Onsager's bound for 19 ions in an anisotropic harmonic trap

19 classical point ions move in three dimensions, each of charge q = 1. A pair at distance r has the energy qq′/r, and the trap gives each particle (2x² + 2y² + 3z²)/2. Enclose the lowest energy E₀.

Bounds are rounded outwards (lower ones down, upper ones up), and the balanced spring constants down. Gaps come from the printed bounds.

Onsager's idea is to smear each charge over a ball of radius a. By Newton's theorem that can only lower the repulsions, and it adds the self-energy 3q²/(5a). The result is a charged fluid, whose energy is convex in its density, so it can't lie below the fluid's equilibrium.

The fluid. A uniform ellipsoid with charge Q = 19 cancels the trap if its semi-axes have the product 3Q/7 = 57/7 and its depolarizing factors are 2/7, 2/7 and 3/7. The semi-axes X, Y, Z = 2.2566, 2.2566, 1.5992 balance spring constants of 1.9998, 1.9998, 2.9997, just below the true ones, which keeps the bound valid. Its energy is 0.9Q² R_F(X², Y², Z²) = 324.9 × 0.491911 ≈ 159.822, with Carlson's elliptic integral.

Smearing also raises a particle's trap energy by (7/10)qa². The two costs are least at a³ = (3/7)q, when the ball has the fluid's density, and then total 0.9q²/a. So a = 0.7539, and with the unrounded a each particle costs 1.19372. Subtracting 22.681 gives E₀ ≥ 137.141.

The best of 300 numerical descents gives 137.141 ≤ E₀ ≤ 137.641. Smearing adds 2.160 to each of its second moments Σqx², which the table compares with the fluid's.
axis | fluid's edge | farthest particle | fluid's moment | crystal's | smeared crystal's
x | 2.26 | 1.71 | 19.35 | 17.19 | 19.35
y | 2.26 | 1.67 | 19.35 | 17.19 | 19.35
z | 1.60 | 0.95 | 9.718 | 7.668 | 9.828

Overlapping balls account for 11.4% of the gap (uncertified, from unrounded values): 54 pairs within 1.51, the closest at 1.19. The rest is the smeared crystal's energy above the fluid's. Relative to the correlation energy, 22.18, by which the crystal undercuts the 159.822 of the fluid, the gap is 2.3%. Other shapes, each at its best size, do no better:
smearing | lower bound | gap
hollow spheres | 136.00 | 7.4%
Gaussian clouds | 136.37 | 5.7%

By the virial theorem the trap holds a third of E₀, so in any ground state its energy is between 45.713 and 45.881.